Casimir bounds for Fe₁₀ as a 10-site fragment of the face-centred cubic lattice

Sites 1, 2, 3, 8, 9, 10 are Fe³⁺ (s = 5/2); sites 4, 5, 6, 7 are Fe²⁺ (s = 2). H = Σ J Sᵢ·Sⱼ over 19 bonds (model values, cm⁻¹):
J = 50 on 1–2, 1–3, 2–8, 3–9, 8–10, 9–10
J = 10 on 1–5, 1–6, 2–5, 2–6, 3–5, 5–9, 5–10, 6–8, 6–9, 6–10
J = 6 on 4–5, 5–6, 6–7
Bound E₀, the lowest of its 2.9×10⁷ energies, by splitting H into solvable pieces.

Bounds, including those in the coupled state's steps, are rounded outwards (lower ones down, upper ones up). Gaps, the slack and its shares come from the printed numbers.

If H is a sum of pieces, E₀ is at least the sum of their lowest eigenvalues. S(A) sums the spins on the sites A, so S(A)² = Σ s(s+1) + 2Σ Sᵢ·Sⱼ. Two such spins of sizes a and b, coupled to c (written a ⊗ b → c), have S(A)·S(B) = [c(c+1) − a(a+1) − b(b+1)]/2. Images are under the 4 symmetries generated by (1 2)(3 8)(4 7)(5 6)(9 10) and (1 9)(2 10).

Minimizing each bond, E₀ ≥ −6×50×(5/2)×(5/2 + 1) − 10×10×2×(5/2 + 1) − 3×6×2×(2 + 1) = −3433. That would need S₅·S(1,2,3,4,6,9,10) = −5×7 − 2×6 = −47, below its minimum −35.

A star is a site with some of its neighbours. A linear program shares the couplings among stars:
  10 S₁·S(2,3,5,6) ≥ −10×(5/2)×(9 + 1) = −250; likewise S₂·S(1,5,6,8), S₉·S(3,5,6,10) and S₁₀·S(5,6,8,9)
  7 S₃·S(1,5,9) ≥ −7×(5/2)×(7 + 1) = −140; likewise S₈·S(2,6,10)
  3 S₅·S(3,4,6) ≥ −3×2×(13/2 + 1) = −45; likewise S₆·S(5,7,8)
  15 S₁·S(2,3) ≥ −15×(5/2)×(5 + 1) = −225; likewise S₂·S(1,8), S₉·S(3,10) and S₁₀·S(8,9)
  18 S₃·S(1,9) ≥ −18×(5/2)×(5 + 1) = −270; likewise S₈·S(2,10)
  3 S₄·S₅ ≥ −3×2×(2 + 1) = −18; likewise S₆·S₇
Pairs in several pieces get their full J: 2×15 + 2×10 = 50 on 1–2; 18 + 15 + 10 + 7 = 50 on 1–3; 7 + 3 = 10 on 3–5; 2×3 = 6 on 4–5, 5–6 (and pairs equivalent by symmetry). So E₀ ≥ −4×250 − 2×140 − 2×45 − 4×225 − 2×270 − 2×18 = −2846. No weights do better: ⟨Sᵢ·Sⱼ⟩ = −7.5 on 1–2, 1–3, 2–8, 3–9, 8–10, 9–10; −5 on 1–5, 1–6, 2–5, 2–6, 3–5, 5–9, 5–10, 6–8, 6–9, 6–10; −6 on 4–5, 6–7; −4 on 5–6 obeys all such inequalities at this energy. But it makes S(1,2,5,6)² = 29.5 + 2×(−7.5 − 4×5 − 4) = −33.5, below its minimum 0.

Adding triangles and tetrahedra:
  1.5 S(1,2,5,6)² ≥ 0; likewise S(5,6,9,10)²
  4 S₃·S(1,5,9) ≥ −4×(5/2)×(7 + 1) = −80; likewise S₈·S(2,6,10)
  16.5 S₁·S(2,3) ≥ −16.5×(5/2)×(5 + 1) = −247.5; likewise S₂·S(1,8), S₉·S(3,10) and S₁₀·S(8,9)
  3.5 S(1,2,5)² ≥ 0; likewise S(1,2,6)², S(5,9,10)² and S(6,9,10)²
  29.5 S₃·S(1,9) ≥ −29.5×(5/2)×(5 + 1) = −442.5; likewise S₈·S(2,10)
  6 S₅·S(3,4) ≥ −6×2×(9/2 + 1) = −66; likewise S₆·S(7,8)
Pairs in several pieces get their full J: 2×16.5 + 2×7 + 3 = 50 on 1–2; 29.5 + 16.5 + 4 = 50 on 1–3; 7 + 3 = 10 on 1–5, 1–6; 6 + 4 = 10 on 3–5; 2×3 = 6 on 5–6 (and pairs equivalent by symmetry). Subtract the squares' s(s+1) terms, 34×8.75 + 20×6 = 417.5. So E₀ ≥ −2×80 − 4×247.5 − 2×442.5 − 2×66 − 417.5 = −2584.5. Bicliques such as S(5,6)·S(1,2,9,10) gain nothing.

S(A)², S(B)² and S(A)·S(B) commute, so mixed pieces are solvable too, bonded or not:
  10 S₁·S(2,3,6) + 1.8 S(2,3,6)² is least at 5/2 ⊗ 6 → 7/2: 10×(−17.5) + 1.8×42 = −99.4 [4 images]
  10 S₃·S(1,5,9) + 1.9 S(1,5,9)² is least at 5/2 ⊗ 6 → 7/2: 10×(−17.5) + 1.9×42 = −95.2 [2 images]
  −7.2 S₃·S(2,6,10) + 1.3 S(2,6,10)² is least at 5/2 ⊗ 6 → 17/2: −7.2×15 + 1.3×42 = −53.4 [2 images]
  15 S₁·S(2,3) + 1.8 S(2,3)² is least at 5/2 ⊗ 5 → 5/2: 15×(−15) + 1.8×30 = −171 [4 images]
  15 S₃·S(1,9) − 3.2 S(1,9)² is least at 5/2 ⊗ 5 → 5/2: 15×(−15) − 3.2×30 = −321 [2 images]
  3 S₅·S(4,6) ≥ −3×2×(4 + 1) = −30; likewise S₆·S(5,7)
  3 S₄·S₅ ≥ −3×2×(2 + 1) = −18; likewise S₆·S₇
Pairs in several pieces get their full J: 2×15 + 2×10 = 50 on 1–2, 1–3; 3.8 + 3.6 + 2.6 = 10 on 1–5; 2×3.6 − 7.2 = 0 on 1–8, 3–6; 3.8 + 2.6 − 6.4 = 0 on 1–9; 2×3 = 6 on 4–5, 5–6 (and pairs equivalent by symmetry). Subtract the squares' s(s+1) terms, 28.8×8.75 + 13.6×6 = 333.6. So E₀ ≥ −4×99.4 − 2×95.2 − 2×53.4 − 4×171 − 2×321 − 2×30 − 2×18 − 333.6 = −2450.4.

Any state's mean energy bounds E₀ from above. A collinear state with 2, 3, 4, 6, 10 down frustrates 1–5, 2–6, 5–9, 6–10 and gives −6×312.5 − 6×50 − 3×24 + 4×50 = −2047. In a coupled state Sᵢ acts as gᵢS(A) (projection theorem), with g = 1 at first. Joining A to B adds the energy K times the product S(A)·S(B), where K = Σ J gᵢgⱼ over the bonds between them:
  Align S(2,3,6) to 7: g = 2/7 for s = 2 and 5/14 for s = 5/2, inner bonds 10×5 = 50.
  Align S(5,7) to 4: g = 1/2.
  Align S(8,9) to 5: g = 1/2.
  S₁ with S(2,3,6), 5/2 ⊗ 7 → 9/2: product (24.75 − 8.75 − 56)/2 = −20, K = 2×50×(5/14) + 10×(2/7) = 270/7, energy −5400/7; g scales by (8.75 − 20)/24.75 = −5/11 and 16/11.
  S(1,2,3,6) with S₁₀, 9/2 ⊗ 5/2 → 7: product (56 − 24.75 − 8.75)/2 = 11.25, K = 10×(32/77) = 320/77, energy 3600/77; g scales by (24.75 + 11.25)/56 = 9/14 and 5/14.
  S₄ with S(5,7), 2 ⊗ 4 → 2: product (6 − 6 − 20)/2 = −10, K = 6×(1/2) = 3, energy −30; g scales by (6 − 10)/6 = −2/3 and 5/3.
  S(1,2,3,6,10) with S(8,9), 7 ⊗ 5 → 2: product (6 − 56 − 30)/2 = −40, K = 2×50×(180/539)×(1/2) + 2×10×(144/539)×(1/2) + 2×50×(5/14)×(1/2) = 20065/539, energy < −1489.05; g scales by (56 − 40)/6 = 8/3 and −5/3.
  S(1,2,3,6,8,9,10) with S(4,5,7), 2 ⊗ 2 → 0: product (0 − 6 − 6)/2 = −6, K = 10×(−60/77)×(5/6) + 2×10×(5/6)×(480/539) + 2×6×(384/539)×(5/6) + 10×(−5/6)×(5/6) + 10×(5/6)×(20/21) > 16.465, energy < −98.79.
So E₀ ≤ 50 − 5400/7 + 3600/77 − 30 − 1489.05 − 98.79 < −2292.5, with S = 0.

method | certified E₀ | relative gap to −2356.8
19 bonds | ≥ −3433.0 | 46%
+ 292 stars | ≥ −2846.0 | 21%
+ 14 triangles and tetrahedra | ≥ −2584.5 | 9.7%
+ 35 bicliques | ≥ −2584.5 | 9.7%
18 pieces as above | ≥ −2450.4 | 4.0%
best mixed pieces found (0.5 s) | ≥ −2446.1 | 3.8%
SDP, ⟨O†O⟩ ≥ 0 for O linear in the spins (18 moments, <0.1 s) | ≥ −2878.0 | 22%
SDP, O quadratic (336 moments, 0.3 s) | ≥ −2362.1 | 0.22%
collinear | ≤ −2047.0 | 13%
coupled | ≤ −2292.5 | 2.7%
matrix-product state (80 multiplets kept, S = 0, 3 s) | ≤ −2356.8 | 0

Uncertified ⟨Sᵢ·Sⱼ⟩, averaged over images, in the matrix-product state (coupled state in brackets): −7.27 (−7.14) on 1–2, −7.23 (−6.91) on 1–3, 4.27 (4.43) on 1–5, −4.53 (−5.07) on 1–6, −4.50 (−4.90) on 3–5, −4.92 (−4.28) on 4–5, −4.27 (−3.56) on 5–6. The last split's slack, −2356.8 + 2450.4 = 93.6, divides among its pieces by how far their means in that state (from unrounded correlations) exceed their minima:
piece | mean | minimum | share with images
15 S₁·S(2,3) + 1.8 S(2,3)² | −164.6 | −171 | 27%
15 S₃·S(1,9) − 3.2 S(1,9)² | −310.4 | −321 | 23%
10 S₁·S(2,3,6) + 1.8 S(2,3,6)² | −95.7 | −99.4 | 16%
−7.2 S₃·S(2,6,10) + 1.3 S(2,6,10)² | −48.2 | −53.4 | 11%
10 S₃·S(1,5,9) + 1.9 S(1,5,9)² | −90.1 | −95.2 | 11%
3 S₄·S₅ | −14.7 | −18 | 7%
3 S₅·S(4,6) | −27.5 | −30 | 5%